Casimir inequalities for the spin-½ Heisenberg distorted diamond chain

Each cell n ∈ ℤ has spins aₙ, bₙ and cₙ of length ½ (ħ = 1), and

H = Σₙ [2 (aₙ·bₙ + cₙ·aₙ₊₁) + 3 bₙ·cₙ + aₙ·cₙ + bₙ·aₙ₊₁].

Bound the ground-state energy per cell, e, in exact rationals by adding angular momenta.

Bounds and percentage ranges are rounded outwards (lower ends down, upper ends up). The gap and percentages come from the printed bounds.

Averaged over n, let x = ⟨aₙ·bₙ + cₙ·aₙ₊₁⟩/2, y = ⟨bₙ·cₙ⟩ and z = ⟨aₙ·cₙ + bₙ·aₙ₊₁⟩/2, so that e = 4x + 3y + 2z. A block here is two groups of spins, with one coupling inside each and one between them. The pairs in a group of total length A add up to [A(A + 1) − Σs(s + 1)]/2, and groups of lengths A ≥ B have a scalar product in [−B(A + 1), AB]. A block's lowest level, averaged over its images under the lattice's symmetries, is a linear inequality on the means, and a linear program combines these.

Single bonds give x ≥ −3/4, y ≥ −3/4 and z ≥ −3/4, so e ≥ −3 − 9/4 − 3/2 = −27/4 = −6.75.

Blocks of three spins:
- a₂·(c₁ + b₂) ≥ −½×(1 + 1), so x ≥ −1/2 (the last optimum had −3/4).
- b₁·(a₁ + c₁) ≥ −½×(1 + 1), so x + y ≥ −1 (was −3/2).
- (a₁ + b₁ + c₁)² ≥ 3/4 (spin ½ or more) puts its three pairs' sum at or above (3/4 − 3×3/4)/2, so x + y + z ≥ −3/4 (was −9/4).
Then e = x + (x + y) + 2(x + y + z) ≥ −1/2 − 1 − 3/2 = −3. An optimal point is x = −1/2, y = −1/2, z = 1/4. Such blocks of four, five or six gain nothing in x, y and z alone.

All two-group blocks of up to six among seven consecutive spins (ordered a₁, b₁, c₁, a₂, …), with 12 unknowns, stay at −3.

From above, take products of blocks in which two groups at full length are coupled to their least total spin. The projection theorem gives the moments, and a bond between blocks has their product. Periods of 1, 2 and 3 cells were searched.
- Single spins, repeated every two cells: point a₁, c₁, b₂ up and b₁, a₂, c₂ down. Then x = −1/4, y = −1/4 and z = 1/4, so e ≤ −5/4 = −1.25.
- Pairs, repeated every two cells: couple a₁ with b₁ to a singlet, so that ⟨a₁·b₁⟩ = −3/4; likewise c₁ with a₂; likewise b₂ with c₂. Then x = (−2×3/4 + 2×0)/4 = −3/8, y = (0 − 3/4)/2 = −3/8 and z = 0, so e ≤ −21/8 = −2.625.
- Up to five spins: nothing lower was found.

Numerically, weighted clusters of 13 spins certify e ≥ −2.798 (0.9 s for the best cluster tried), and a matrix-product state of bond dimension 32 certifies e ≤ −2.778 (2 s). The gap between the rational bounds −3 and −21/8 is 0.375, about 13% of |e| ≈ 2.778. By the numerical bounds, the rational lower bound's own error is 53 to 60% of that gap.

The matrix-product state has x = −0.407, y = −0.493 and z = 0.165 (uncertified). Its excess over −3 is the sum of each inequality's slack times its multiplier:

inequality | slack | multiplier | product
x ≥ −1/2 | 0.093 | 1 | 0.093
x + y ≥ −1 | 0.100 | 1 | 0.100
x + y + z ≥ −3/4 | 0.015 | 2 | 0.030

These products, from the rounded means, add up to 0.223.

With coupling J on the z bonds, e = 4x + 3y + 2Jz. Other blocks then matter too:
- a₂·(b₁ + c₁ + b₂) ≥ −½×(3/2 + 1), so 2x + z ≥ −5/4.
- a₂·(b₁ + c₁ + b₂ + c₂) ≥ −½×(2 + 1), so x + z ≥ −3/4.
- a₂·(b₁ + c₂) ≥ −½×(1 + 1), so z ≥ −1/2.

J | optimal x, y, z | e ≥
0 to 3/2 | −1/2, −1/2, 1/4 | −7/2 + (1/2)J
3/2 to 2 | −1/2, 0, −1/4 | −2 − (1/2)J
2 to 12 | −1/4, 0, −1/2 | −1 − J